Power iteration with two-sided bounds for the transverse-field Ising model on a square

The bonds ⟨ij⟩ are 1–2, 1–4, 2–3, 3–4. With Pauli matrices, H = Σ J ZᵢZⱼ − Σ h Xᵢ. Enclose the lowest eigenvalue E₀ for
  (a) J = 1; h = 1
  (b) J = −1; h = 2
  (c) J = 2; h = 3
  (d) J = −1; h = 4

Bounds are rounded outwards (lower ones down, upper ones up). Percentages come from the rounded numbers as printed.

(a) No off-diagonal element is positive, so by Perron–Frobenius some ground state is nonnegative and has every symmetry. Up to the site permutations (1 2 3 4) and (1 3), and flipping all spins, the amplitudes (with their weights) are ψ₁ on ↑↑↑↑ (2), ψ₂ on ↓↑↑↑ (8), ψ₃ on ↓↓↑↑ (4), ψ₄ on ↓↑↓↑ (2). The weight w counts the configurations that share an amplitude. H is symmetric for the squared norm Σ wψ², and ⟨H⟩ = Σ wψ(Hψ)/Σ wψ². On the amplitudes, H acts as
  (Hψ)₁ = 4ψ₁ − 4ψ₂
  (Hψ)₂ = −ψ₁ − 2ψ₃ − ψ₄
  (Hψ)₃ = −4ψ₂
  (Hψ)₄ = −4ψ₂ − 4ψ₄

For any positive ψ, E₀ lies between the least and the greatest ratio Hψ/ψ (Collatz–Wielandt), taken entry by entry. A well-chosen constant minus H amplifies the ground state. Apply 2 − H repeatedly, removing common factors. Each row gives valid bounds, rounded outwards, with the first entry that sets each, and the best are kept:
ψ | Hψ | least ratio | greatest ratio
(1, 1, 1, 1) | (0, −4, −4, −8) | −8.0000 (ψ₄) | 0.0000 (ψ₁)
(1, 3, 3, 5) | (−8, −12, −12, −32) | −8.0000 (ψ₁) | −4.0000 (ψ₂)
(5, 9, 9, 21) | (−16, −44, −36, −120) | −5.7143 (ψ₄) | −3.2000 (ψ₁)
(13, 31, 27, 81) | (−72, −148, −124, −448) | −5.5385 (ψ₁) | −4.5925 (ψ₃)
(49, 105, 89, 305) | (−224, −532, −420, −1640) | −5.3771 (ψ₄) | −4.5714 (ψ₁)
The last ψ has ⟨H⟩ = −1618752/310736 ≤ −5.2094.

Hence −5.3771 ≤ E₀ ≤ −5.2094, a gap of 14% of the trial energy's depth below the best unsymmetrized configuration (at −4). Numerically (uncertified) E₀ ≈ −5.2263, so the lower bound has 90% of the slack.

(b) Now
  (Hψ)₁ = −4ψ₁ − 8ψ₂
  (Hψ)₂ = −2ψ₁ − 4ψ₃ − 2ψ₄
  (Hψ)₃ = −8ψ₂
  (Hψ)₄ = −8ψ₂ + 4ψ₄

Apply 3 − H repeatedly:
ψ | Hψ | least ratio | greatest ratio
(1, 1, 1, 1) | (−12, −8, −8, −4) | −12.0000 (ψ₁) | −4.0000 (ψ₄)
(15, 11, 11, 7) | (−148, −88, −88, −60) | −9.8667 (ψ₁) | −8.0000 (ψ₂)
(193, 121, 121, 81) | (−1740, −1032, −968, −644) | −9.0156 (ψ₁) | −7.9506 (ψ₄)
The last ψ has ⟨H⟩ = (−671640 − 998976 − 468512 − 104328)/(74498 + 117128 + 58564 + 13122) ≤ −8.5201.

Hence −9.0156 ≤ E₀ ≤ −8.5201, a gap of 11% of the trial energy's depth below the best unsymmetrized configuration (at −4). Numerically E₀ ≈ −8.5431, so the lower bound has 95% of the slack.

(c) Now
  (Hψ)₁ = 8ψ₁ − 12ψ₂
  (Hψ)₂ = −3ψ₁ − 6ψ₃ − 3ψ₄
  (Hψ)₃ = −12ψ₂
  (Hψ)₄ = −12ψ₂ − 8ψ₄

Apply 4 − H repeatedly:
ψ | Hψ | least ratio | greatest ratio
(1, 1, 1, 1) | (−4, −12, −12, −20) | −20.0000 (ψ₄) | −4.0000 (ψ₁)
(1, 2, 2, 3) | (−16, −24, −24, −48) | −16.0000 (ψ₁) | −12.0000 (ψ₂)
(5, 8, 8, 15) | (−56, −108, −96, −216) | −14.4000 (ψ₄) | −11.2000 (ψ₁)
(19, 35, 32, 69) | (−268, −456, −420, −972) | −14.1053 (ψ₁) | −13.0285 (ψ₂)
(86, 149, 137, 312) | (−1100, −2016, −1788, −4284) | −13.7308 (ψ₄) | −12.7906 (ψ₁)
The last ψ has ⟨H⟩ = −6245312/462164 ≤ −13.5131.

Hence −13.7308 ≤ E₀ ≤ −13.5131, a gap of 3.9% of the trial energy's depth below the best unsymmetrized configuration (at −8). Numerically E₀ ≈ −13.5200, so the lower bound has 97% of the slack.

(d) Now
  (Hψ)₁ = −4ψ₁ − 16ψ₂
  (Hψ)₂ = −4ψ₁ − 8ψ₃ − 4ψ₄
  (Hψ)₃ = −16ψ₂
  (Hψ)₄ = −16ψ₂ + 4ψ₄

Apply 3 − H repeatedly:
ψ | Hψ | least ratio | greatest ratio
(1, 1, 1, 1) | (−20, −16, −16, −12) | −20.0000 (ψ₁) | −12.0000 (ψ₄)
(23, 19, 19, 15) | (−396, −304, −304, −244) | −17.2174 (ψ₁) | −16.0000 (ψ₂)
(465, 361, 361, 289) | (−7636, −5904, −5776, −4620) | −16.4216 (ψ₁) | −15.9861 (ψ₄)
The last ψ has ⟨H⟩ = −35163136/2163344 ≤ −16.2540.

Hence −16.4216 ≤ E₀ ≤ −16.2540, a gap of 1.4% of the trial energy's depth below the best unsymmetrized configuration (at −4). Numerically E₀ ≈ −16.2558, so the lower bound has 99% of the slack.